Onsager's lower bound for Bk⁶⁵⁺

Bk⁶⁵⁺ (germanium-like berkelium) has 32 electrons and a fixed nucleus, with H = Σᵢ(−½∇ᵢ² − 97/rᵢ) + W (continuum, nonrelativistic, atomic units), where W sums 1/rᵢⱼ over 496 pairs. Bound its lowest energy E by replacing W with a one-electron potential.

Bounds are rounded outwards (lower ones down, upper ones up). Gaps and percentages come from the printed numbers.

The Hartree–Fock determinant [Ar] 3d¹⁰ 4s² 4p² ³P gives E ≤ −25426. Its repulsion, 3711, is a spherical Hartree energy of 4023 less X = 312 for exchange and self-interaction. Dropping W leaves hydrogenic shells with 2, 8, 18 and 4 electrons, so E ≥ −97²(2/2 + 8/8 + 18/18 + 4/32) ≥ −29404.

Smear each electron into a unit cloud ∝ exp(−|x − xᵢ|²/s²). By Newton's theorem two clouds repel by at most 1/rᵢⱼ, and the 32 clouds minus any screening charge σ have positive Coulomb energy, a square that we drop. If σ is a sum of Gaussians with charges q and radii a,

W ≥ Σᵢu(rᵢ) − D,  u(r) = Σq erf(r/√(a² + s²))/r − 1/(√(2π)s),  D = ΣΣqq′/√(π(a² + a′²)).

The electrons are now independent, so E is at least the sum of the 32 lowest levels of −½∇² − 97/r + u, less D. One Gaussian, with q = 29, a = 0.093 and s = 0.031, makes u = 29 erf(r/√0.00961)/r − 1/(0.031√(2π)) and D = 29²/(0.093√(2π)) ≤ 3607.64. Sturm counts bound the levels from below, per electron: 1s² −4387.18, 2s² −898.57, 2p⁶ −887.39, 3s² −338.99, 3p⁶ −329.23, 3d¹⁰ −306.45, 4s² −184.02, 4p² −179.68, so E ≥ −22341.10 − 3607.64 ≥ −25949.

Mean radii run from 0.016 to 0.30, so let each electron take, at each r, the allowed s that makes u largest. Each row refits the parameters (the first four rows start from the later ones), and its gap is measured from −25426.

Gaussians in σ | total charge | allowed widths | E ≥ | gap | gap/X | seconds
1 | 29 | 0.031 | −25949 | 523 | 1.68 | 0.5
4 | 31.87 | 0.029 | −25881 | 455 | 1.46 | 0.4
4 | 32.09 | 0.019, 0.047 | −25775 | 349 | 1.12 | 0.6
4 | 32 | 0.016, 0.031, 0.062 | −25750 | 324 | 1.04 | 0.6
1 | 28.1 | all | −25850 | 424 | 1.36 | 0.2
2 | 31.1 | all | −25727 | 301 | 0.965 | 0.5
3 | 31.5 | all | −25718 | 292 | 0.936 | 1
4 | 32 | all | −25717 | 291 | 0.933 | 2

Of the first row's gap, more Gaussians alone remove 13%, free widths alone 19%, and both 44%.

With the single width 0.029, (q, a) = (0.77, 0.03), (5.9, 0.044), (18.4, 0.11), (6.8, 0.22) gives D ≤ 3708.04 and, per electron, the lower bounds 1s² −4361.17, 2s² −893.60, 2p⁶ −878.36, 3s² −335.70, 3p⁶ −326.33, 3d¹⁰ −306.06, 4s² −177.97, 4p² −173.58, so E ≥ −22172.78 − 3708.04 ≥ −25881.

The last row's (q, a) = (1.7, 0.015), (5.8, 0.042), (17.4, 0.11), (7.1, 0.24) gives D ≤ 3870.85 (the unrounded sum of self-energies near 76.9, 320, 1098, 83.8 and cross terms near 249, 301, 56.6, 967, 191, 528). At a few radii, with one term for each Gaussian and the smeared electron's self-energy last, adding the terms as rounded:

r | best s | u(r) | screened charge 97 − ru
0.01 | 0.011 | 94 + 148 + 177 + 33 − 36 = 416 | 92.8
0.02 | 0.013 | 72 + 139 + 175 + 33 − 31 = 388 | 89.2
0.05 | 0.022 | 33.7 + 100.2 + 164.1 + 32.8 − 18.1 = 312.7 | 81.4
0.1 | 0.037 | 17.0 + 57.3 + 135.2 + 31.2 − 10.8 = 229.9 | 74.0
0.2 | 0.070 | 8.5 + 29.0 + 84.4 + 26.3 − 5.7 = 142.5 | 68.5
0.5 | 0.21 | 3.40 + 11.59 + 34.70 + 13.82 − 1.90 = 61.61 | 66.2

Its lowest levels, beside those of the bare nucleus:

subshell | electrons | −97²/2n² | level ≥ | running sum
1s | 2 | −4705 | −4303.92 | −8607.84
2s | 2 | −1176 | −883.47 | −10374.78
2p | 6 | −1176 | −863.47 | −15555.60
3s | 2 | −523 | −330.75 | −16217.10
3p | 6 | −523 | −321.15 | −18144.00
3d | 10 | −523 | −303.31 | −21177.10
4s | 2 | −294 | −169.23 | −21515.56
4p | 2 | −294 | −164.80 | −21845.16

So E ≥ −21845.16 − 3870.85 ≥ −25717, and the gap of 291 is 1.1% of the upper bound's size and 7.8% of the repulsion. Deleting each Gaussian in turn, without refitting, costs 67, 334, 1131 and 83.

Evaluating each step in the determinant splits the gap (uncertified):

source | first row | last row
smearing | 249.8 | 128.8
square: clouds about their spherical mean | 204.0 | 159.5
square: that mean minus σ | 62.7 | 0.3
the rest: orbital relaxation, mesh and rounding | 6.5 | 2.4

The hole energy, u minus the potential of σ, stands in for exchange. Per electron:

orbital | ⟨r⟩ | s there | exchange | hole energy | ratio
1s | 0.016 | 0.012 | −34.2 | −52.2 | 1.5
2s | 0.065 | 0.027 | −14.1 | −24.5 | 1.7
2p | 0.055 | 0.024 | −14.0 | −27.3 | 2.0
3s | 0.16 | 0.055 | −6.92 | −12.6 | 1.8
3p | 0.15 | 0.052 | −6.74 | −13.4 | 2.0
3d | 0.13 | 0.045 | −6.58 | −14.3 | 2.2
4s | 0.30 | 0.11 | −2.60 | −6.31 | 2.4
4p | 0.29 | 0.11 | −2.76 | −6.57 | 2.4

Summed over the determinant's electrons, hole energies overshoot exchange by 36, 101, 129 and 15 in shells n = 1, 2, 3 and 4. The gap is 1.8 times the 4p orbital's binding energy, 163.